The transverse-field Ising model on a ring of 7 with third-neighbour bonds, at Γ = 4

With Pauli matrices on 7 sites, H = C − Γ Σ Xᵢ and C = Σ J ZᵢZⱼ over 14 bonds:
J = 1 on 1–2, 1–7, 2–3, 3–4, 4–5, 5–6, 6–7
J = −1 on 1–4, 1–5, 2–5, 2–6, 3–6, 3–7, 4–7
Bound the lowest energy E₀.

Bounds are rounded outwards (lower ones down, upper ones up), and the values g(b) are rounded down before they are summed. Errors come from the printed bounds.

C is least, −4, in 42 configurations, such as {1,2,5} down, which frustrates 1–2, 1–4, 2–6, 3–4, 6–7. So −4 − 7×4 = −32 ≤ E₀ ≤ −28, the energy with every X = 1. Give each site half of its bonds' energy, of size at most ½Σ|J|. Xᵢ anticommutes with that, so E₀ ≥ −7×√(4² + 2²) ≥ −31.305. That ignores frustration. Sharing out only 0.6C, and bounding the rest by C's minimum, E₀ ≥ −0.4×4 − 7×√(4² + 1.2²) ≥ −30.833.

No off-diagonal element is positive, so E₀ ≥ min Hψ/ψ over configurations, for any ψ > 0 (Barta). Take ψ = r^(C/2) with r = 0.893. If flipping site i raises C by 2bᵢ, then Hψ/ψ = Σ g(bᵢ) with g(b) = −b/2 − 4×0.893ᵇ, which is at least −4.544 at b = 4, −4.19 at 2, −4 at 0, −4.016 at −2, −4.291 at −4. The worst configuration at each value of C:
C | configurations | down spins of the worst | Hψ/ψ
−4 | 42 | {1,2,5} | g(4) + 2g(2) + 4g(0) ≥ −28.924
0 | 58 | {1,2,4} | g(4) + g(2) + 2g(0) + 3g(−2) ≥ −28.782
4 | 14 | {1,2} | 2g(2) + 4g(−2) + g(−4) ≥ −28.735
8 | 14 | {1,2,3} | 2g(0) + 2g(−2) + 3g(−4) ≥ −28.905
So Barta's bound is E₀ ≥ −28.924.

The eigenvector certifies −28.73111 ≤ E₀ ≤ −28.73110. It has mean X ≈ 0.98, and weight ≈ 0.48 on the 42 minima of C. Optimized Barta and Rayleigh bounds, with sizes counted after symmetry, and errors from that upper end relative to the 0.7311 that it gains below −28:
  log ψ ∝ C (1 parameter): −28.920 (26%) and −28.7294 (0.23%)
  a weight per bond (2 parameters): −28.901 (23%) and −28.7297 (0.19%)
  + ZᵢZⱼ at distance 2 (3 parameters): −28.772 (5.6%) and −28.73106 (<0.01%)
  + any function of each bᵢ (5 parameters): −28.7324 (0.18%) and −28.73110 (<0.01%)
Minimizing ⟨H⟩ subject only to ⟨O†O⟩ ≥ 0 needs no enumeration. It gives −28.743 (1.6%; 10 moments) with O spanned by 1 and single Paulis, −28.743 (1.6%; 20 moments) with bond ZZ too and −28.73113 (<0.01%; 98 moments, 0.2 s) with all bond strings.

The two simple lower bounds at other fields, each retuned, with wC shared out among the sites and the rest bounded by C's minimum:
Γ | w | anticommutation ≥ | r | Barta ≥ | E₀ ≤
0.25 | 0.05 | −5.69 | 0.52 | −5.16 | −4.97
1 | 0.15 | −10.71 | 0.717 | −9.30 | −8.93
3 | 0.45 | −24.13 | 0.8644 | −22.16 | −21.92
10 | 1 | −71.39 | 0.953 | −70.42 | −70.32